Inner projections for two electrons on a sphere

Two electrons on the surface of a sphere in ℝ³ have H = −½(∇₁² + ∇₂²) + V, with V = 2/r along the chord r, for unit radius. For a radius of 2 bohr the energy is E/4 hartree. E is the third level of symmetry ¹P°, whose states are functions of r times z₁ + z₂.

Bounds are rounded outwards (lower ones down, upper ones up). Gaps come from the printed numbers.

Write the state as f(r) times the free state with orbital momenta 0 and 1. On f, H = 1 + K + V, and means ⟨…⟩ have the weight r(4 − r²) on [0, 2]. Here Krᵏ = ¼k(k + 4) rᵏ − k² rᵏ⁻², so Kr = −1/r + (5/4)r, Kr² = −4 + 3r², Kr³ = −9r + (21/4)r³ and Kr⁴ = −16r² + 8r⁴. Its levels are 0, 3, 8, 15, 24, … ⟨Krᵏ⟩ = 0 and ⟨r⟩ = 16/15 give ⟨r⁻¹⟩ = 4/3, ⟨r²⟩ = 4/3, ⟨r³⟩ = 64/35, ⟨r⁴⟩ = 8/3, ⟨r⁵⟩ = 256/63, ⟨r⁶⟩ = 32/5, ⟨r⁷⟩ = 1024/99, ⟨r⁸⟩ = 256/15 and ⟨r⁹⟩ = 4096/143.

Schwarz's inequality gives V ≥ |g⟩⟨g|/⟨g²/V⟩ for any g. Choosing g = (K − ε)f makes this weaker repulsion solvable: it lifts as many of K's levels above ε as the quadratic form G = ⟨fg⟩ + ⟨g²/V⟩ has negative directions. Try f = 1 − 2r² + (5/8)r⁴, with Kf = 8 − 16r² + 5r⁴ and 1/V = r/2:
⟨f²⟩ = ⟨1 − 4r² + (21/4)r⁴ − (5/2)r⁶ + (25/64)r⁸⟩ = 1 − 16/3 + 14 − 16 + 20/3 = 1/3
⟨rf²⟩ = ⟨r − 4r³ + (21/4)r⁵ − (5/2)r⁷ + (25/64)r⁹⟩ = 16/15 − 256/35 + 64/3 − 2560/99 + 1600/143 = 18736/45045.
So G = (9368/45045)(ε − 8)² − (1/3)(ε − 8), negative from 8.000 to 9.603. Hence E − 1 ≥ 9.602.

At ε = 10.989, one of three levels must be lifted:
f = 1 + 1.255r + 0.5548r² − 5.9r³ + 2.937r⁴
g = −1.255/r − 13.2082 + 40.877555r − 51.4242972r² + 33.8601r³ − 8.778693r⁴
⟨fg⟩ ≈ −2.68589
⟨g²/V⟩ ≈ 2.68507.
G ≈ −0.00082 < 0, so E − 1 ≥ 10.989. Bazley's projection on 3, 4, 8, 16 and 32 of K's eigenfunctions gives 10.150, 10.533, 10.843, 10.948 and 10.993.

Building f from the first n of 1, r, r², …, with Rayleigh–Ritz in the same, encloses E − 1. Gaps are relative to V's shift of this level, about 3.03.
n | lower | upper | gap | time
6 | 11.0324718 | 11.0324740 | 7.3×10⁻⁵% | 20 ms
8 | 11.03247383815 | 11.03247383829 | 4.6×10⁻⁹% | 30 ms
So 12.03247383815 ≤ E ≤ 12.03247383829.